A sum of squares for the extended Hubbard model on a pentagon

The operator cᵢσ removes an electron of spin σ, with nᵢσ = c†ᵢσcᵢσ and nᵢ = nᵢ↑ + nᵢ↓. Summing over both spins, over all sites and over the bonds 1–2, 1–5, 2–3, 3–4, 4–5, H = −Σ t(c†ᵢσcⱼσ + h.c.) + Σ U nᵢ↑nᵢ↓ + Σ V nᵢnⱼ. There are N particles. Enclose the lowest eigenvalue E₀ for
  t = 1; U = −2; V = 1; N = 2

Bounds are rounded outwards (lower ones down, upper ones up). Unless stated otherwise, percentages come from the rounded numbers as printed.

The aim is to write the energy as a constant plus squares A†A, whose means cannot be negative. H is unchanged by complex conjugation, ↑ ↔ ↓ and the site permutations (1 2 3 4 5) and (1 2)(3 5). Average the ground state over the group that these generate, and write ≃ between operators that then have equal means. Then H ≃ −20c†₁↑c₂↑ − 10n₁↑n₁↓ + 10n₁↑n₂↑ + 10n₁↑n₂↓. Take
  A₁ = n₃↑ − c†₂↓c₃↓ + n₁↓n₂↑ − n₃↑n₃↓ − n₃↑n₄↓
    A₁†A₁ = n₃↑ + n₃↓ + n₁↓n₂↑ − n₂↓n₃↓ − n₃↑n₃↓ − n₃↑n₄↓ + 2n₁↓n₂↑n₃↑ + 2n₃↑n₃↓n₄↓ − 2n₁↓n₂↑n₃↑n₃↓ − 2n₁↓n₂↑n₃↑n₄↓ − (n₃↑c†₂↓c₃↓ + n₁↓n₂↑c†₂↓c₃↓ − n₃↑n₄↓c†₂↓c₃↓ + h.c.) ≃ 2n₁↑ − n₁↑n₁↓ − n₁↑n₂↑ − 2n₁↑c†₁↓c₂↓ + 2n₁↑n₁↓n₂↑ + 2n₁↑n₂↑n₃↓ − 2n₁↑n₁↓n₂↑n₃↓ − 2n₁↑n₂↓n₃↓n₄↑
  A₂ = 6n₄↓ − 5c†₄↓c₅↓ − n₁↑n₅↓ − 3n₄↑n₄↓ + 2n₄↓n₅↑
    A₂†A₂ = 36n₄↓ + 25n₅↓ + n₁↑n₅↓ − 27n₄↑n₄↓ + 28n₄↓n₅↑ − 25n₄↓n₅↓ − 12n₁↑n₄↓n₅↓ − 12n₄↑n₄↓n₅↑ + 6n₁↑n₄↑n₄↓n₅↓ − 4n₁↑n₄↓n₅↑n₅↓ − (30c†₄↓c₅↓ − 15n₄↑c†₄↓c₅↓ + 10n₅↑c†₄↓c₅↓ + h.c.) ≃ 61n₁↑ − 60c†₁↑c₂↑ − 27n₁↑n₁↓ − 25n₁↑n₂↑ + 29n₁↑n₂↓ + 10n₁↑c†₁↓c₂↓ − 12n₁↑n₁↓n₂↑ − 12n₁↑n₂↑n₃↓ + 6n₁↑n₁↓n₂↑n₃↓ − 4n₁↑n₁↓n₂↑n₅↓
  (Σn − 2) ≃ −2 + 10n₁↑, whose mean is 0
Let W = 9A₁†A₁ + 2A₂†A₂ − 14(Σn − 2), and compare it with the energy term by term:
operator | coefficient in W | in 6H
c†₁↑c₂↑ | 2·(−60) = −120 | −120
n₁↑n₁↓ | 9·(−1) + 2·(−27) = −63 | −60
n₁↑n₂↑ | 9·(−1) + 2·(−25) = −59 | 60
n₁↑n₂↓ | 2·29 = 58 | 60
n₁↑ | 9·2 + 2·61 − 14·10 = 0 | 0
n₁↑c†₁↓c₂↓ | 9·(−2) + 2·10 = 2 | 0
n₁↑n₂↑n₃↓ | 9·2 + 2·(−12) = −6 | 0
n₁↑n₁↓n₂↑n₃↓ | 9·(−2) + 2·6 = −6 | 0
n₁↑n₁↓n₂↑ | 9·2 + 2·(−12) = −6 | 0
n₁↑n₂↓n₃↓n₄↑ | 9·(−2) = −18 | 0
n₁↑n₁↓n₂↑n₅↓ | 2·(−4) = −8 | 0
1 | −14·(−2) = 28 | 0
So 6H ≃ W − 28 + 3n₁↑n₁↓ + 119n₁↑n₂↑ + 2n₁↑n₂↓ − 2n₁↑c†₁↓c₂↓ + 6n₁↑n₁↓n₂↑ + 6n₁↑n₂↑n₃↓ + 6n₁↑n₁↓n₂↑n₃↓ + 8n₁↑n₁↓n₂↑n₅↓ + 18n₁↑n₂↓n₃↓n₄↑. As ⟨W⟩ ≥ 0 and products of n's have means in [0, 1] and the other terms in [−½, ½], E₀ ≥ (−28 − 1)/6 = −29/6 ≥ −4.8334.

For an upper bound, fill the orbital (1, 1, 1, 1, 1) with both spins. Then γᵢⱼ = ⟨c†ᵢcⱼ⟩ for one spin is the sum of vᵢvⱼ/|v|² over the orbitals v, so γ₁₁ = γ₂₂ = γ₃₃ = γ₄₄ = γ₅₅ = γ₁₂ = γ₁₅ = γ₂₃ = γ₃₄ = γ₄₅ = 1/5. By Wick's theorem, ⟨nᵢnⱼ⟩ = γᵢᵢγⱼⱼ − γᵢⱼ², without the last term for opposite spins, so ⟨n₁↑n₁↓⟩ = ⟨n₂↑n₂↓⟩ = ⟨n₃↑n₃↓⟩ = ⟨n₄↑n₄↓⟩ = ⟨n₅↑n₅↓⟩ = ⟨n₁↑n₂↓⟩ = ⟨n₁↓n₂↑⟩ = ⟨n₁↑n₅↓⟩ = ⟨n₁↓n₅↑⟩ = ⟨n₂↑n₃↓⟩ = ⟨n₂↓n₃↑⟩ = ⟨n₃↑n₄↓⟩ = ⟨n₃↓n₄↑⟩ = ⟨n₄↑n₅↓⟩ = ⟨n₄↓n₅↑⟩ = 1/25, ⟨n₁↑n₂↑⟩ = ⟨n₁↓n₂↓⟩ = ⟨n₁↑n₅↑⟩ = ⟨n₁↓n₅↓⟩ = ⟨n₂↑n₃↑⟩ = ⟨n₂↓n₃↓⟩ = ⟨n₃↑n₄↑⟩ = ⟨n₃↓n₄↓⟩ = ⟨n₄↑n₅↑⟩ = ⟨n₄↓n₅↓⟩ = 0. This gives −20·(1/5) = −4 from the hopping and 0 from the interaction. So ⟨H⟩ = −4.

Hence −4.8334 ≤ E₀ ≤ −4, a gap of 21% of the energy that the trial state gains by hopping (4). Numerically (uncertified) E₀ ≈ −4.2749, so the lower bound has 67% of the slack. Of the unrounded lower bound's slack in the ground state, in shares rounded to add up, the squares in turn hold 54%, 9%, and the leftover terms 37%.